Ground-state bootstrap of a loop of four Josephson junctions

Superconducting islands 1, 2 and 3 and the ground, 0, are joined by the junctions 1–0, 1–2, 2–3 (flux phase π/2) and 3–0 (area 0.5). A junction of the default area, 1, has capacitance C and Josephson energy 1, in units of e²/2C. A further capacitance C joins each of 1–2 and 2–3. H = 4nᵀc⁻¹n + V, where c is the capacitance matrix in units of C, nⱼ = −i ∂/∂φⱼ counts Cooper pairs, with no cut-off, and
  V = −cos φ₁ − 0.5 cos φ₃ − cos(φ₁ − φ₂) + sin(φ₂ − φ₃).
Bound the ground energy E₀ on both sides.

Bounds, including derived ones, are rounded outwards (lower ones down, upper ones up). Gaps and growth factors come from the printed numbers.

Here c = [3, −2, 0; −2, 4, −2; 0, −2, 2.5], so the charging energy is 3n₁² + 5n₁n₂ + 4n₁n₃ + 3.75n₂² + 6n₂n₃ + 4n₃². For an angle θ, write i[H, θ] = 2κm with [θ, m] = i, and V′ = i[m, V]. The stationarity of m sin tθ is the recursion 2κt⟨m cos tθ m⟩ = ⟨V′ sin tθ⟩ − ½κt³⟨cos tθ⟩. For instance, at t = 1:
  θ = φ₁: κ = 3, m = (6n₁ + 5n₂ + 4n₃)/6, V′ = (6 sin φ₁ + 2 sin φ₃ + sin(φ₁ − φ₂) + cos(φ₂ − φ₃))/6
    ⟨m cos θ m⟩ = (6 − 18⟨cos φ₁⟩ + ⟨cos φ₂⟩ − 6⟨cos 2φ₁⟩ − 2⟨cos(φ₁ + φ₃)⟩ + 2⟨cos(φ₁ − φ₃)⟩ − ⟨cos(2φ₁ − φ₂)⟩ + ⟨sin(φ₁ + φ₂ − φ₃)⟩ + ⟨sin(φ₁ − φ₂ + φ₃)⟩)/72
  θ = φ₁ − φ₂: κ = 1.75, m = (2n₁ − 5n₂ − 4n₃)/7, V′ = (2 sin φ₁ − 2 sin φ₃ + 7 sin(φ₁ − φ₂) − cos(φ₂ − φ₃))/7
    ⟨m cos θ m⟩ = (28 + 8⟨cos φ₂⟩ − 4⟨sin(φ₁ − φ₃)⟩ − 49⟨cos(φ₁ − φ₂)⟩ − 8⟨cos(2φ₁ − φ₂)⟩ + 8⟨cos(φ₁ − φ₂ + φ₃)⟩ − 8⟨cos(φ₁ − φ₂ − φ₃)⟩ − 28⟨cos(2φ₁ − 2φ₂)⟩ − 4⟨sin(φ₁ − 2φ₂ + φ₃)⟩)/196

For a real periodic F, H is the local energy ε = (H exp F)/exp F plus a positive form in the operators ∂ⱼ − ∂ⱼF. Take
  F = 0.25 cos φ₁ + 0.11 cos φ₃ + 0.39 cos(φ₁ − φ₂) − 0.39 sin(φ₂ − φ₃)
  ∂₁F = −0.25 sin φ₁ − 0.39 sin(φ₁ − φ₂)
  ∂₂F = 0.39 sin(φ₁ − φ₂) − 0.39 cos(φ₂ − φ₃)
  ∂₃F = −0.11 sin φ₃ + 0.39 cos(φ₂ − φ₃)
  ε = (−30730 − 20000 cos φ₁ − 3900 cos φ₂ + 3432 sin φ₂ − 4800 cos φ₃ + 7500 cos 2φ₁ + 4400 cos(φ₁ + φ₃) − 4400 cos(φ₁ − φ₃) + 3042 sin(φ₁ − φ₃) − 25400 cos(φ₁ − φ₂) + 25400 sin(φ₂ − φ₃) + 1936 cos 2φ₃ + 3900 cos(2φ₁ − φ₂) − 3900 sin(φ₁ + φ₂ − φ₃) − 3432 cos(φ₁ − φ₂ + φ₃) − 3900 sin(φ₁ − φ₂ + φ₃) + 3432 cos(φ₁ − φ₂ − φ₃) − 3432 sin(φ₂ − 2φ₃) + 10647 cos(2φ₁ − 2φ₂) + 3042 sin(φ₁ − 2φ₂ + φ₃) − 10647 cos(2φ₂ − 2φ₃))/80000
A sum of squares proves ε ≥ −1.12, so E₀ ≥ −1.12.

At level L, an operator O combines products of up to L of V's exponentials, and of up to L − 1 with one nⱼ. Every state has ⟨O†O⟩ ≥ 0, and the ground state is stationary and has ⟨O†[H, O]⟩ ≥ 0 too. The least and greatest ⟨H⟩ that they allow bound E₀, by exactly checked semidefinite duals. The gap is from the lower bound to the best trial energy, relative to the energy gained from V, −E₀ ≈ 0.705.

L | operators | lower, from ⟨O†O⟩ alone | lower | upper | gap | seconds
1 | 12 | −1.052 | −0.839 | none | 0.19 | 0.1
2 | 62 | −0.727 | −0.7070 | 0.663 | 0.0031 | 39

Trial states give E₀ ≤ −0.206 (a product state) and E₀ ≤ −0.7048 (all |nⱼ| ≤ 9). The bootstrap's upper bound can't pass about −0.22, the ground energy with n shifted by (0, 0, 0.5), whose commutators are the same. With constraints left out at level 2:

restriction | lower | distance from the best trial energy grows by
no exponential multiplies an nⱼ | −0.727 | ×10
no new operator uses φ₂ − φ₃ | −0.744 | ×18
no new operator uses φ₃ | −0.717 | ×5.5

The constraints bound other means too. The last two columns are uncertified.

mean of | certified at level 2, with ⟨H⟩ ≤ the trial energy | an optimum of ⟨O†O⟩ ≥ 0 at level 1 | product state
cos φ₁ | [0.300, 0.332] | 0.44 | 0.33
cos(φ₁ − φ₂) | [0.447, 0.489] | 0.55 | 0.031
sin(φ₂ − φ₃) | [−0.489, −0.447] | −0.55 | −0.0072
cos φ₃ | [0.129, 0.149] | 0.24 | 0.13

With a flux phase of 0 on junction 2–3 instead, level 2 and a trial state put E₀ in [−0.7503, −0.7469], lower by at least 0.0399. With a flux phase of π on junction 2–3 instead, level 2 and a trial state put E₀ in [−0.6608, −0.6594], higher by at least 0.044. Second-order perturbation theory gives −0.7693, which is provably too low.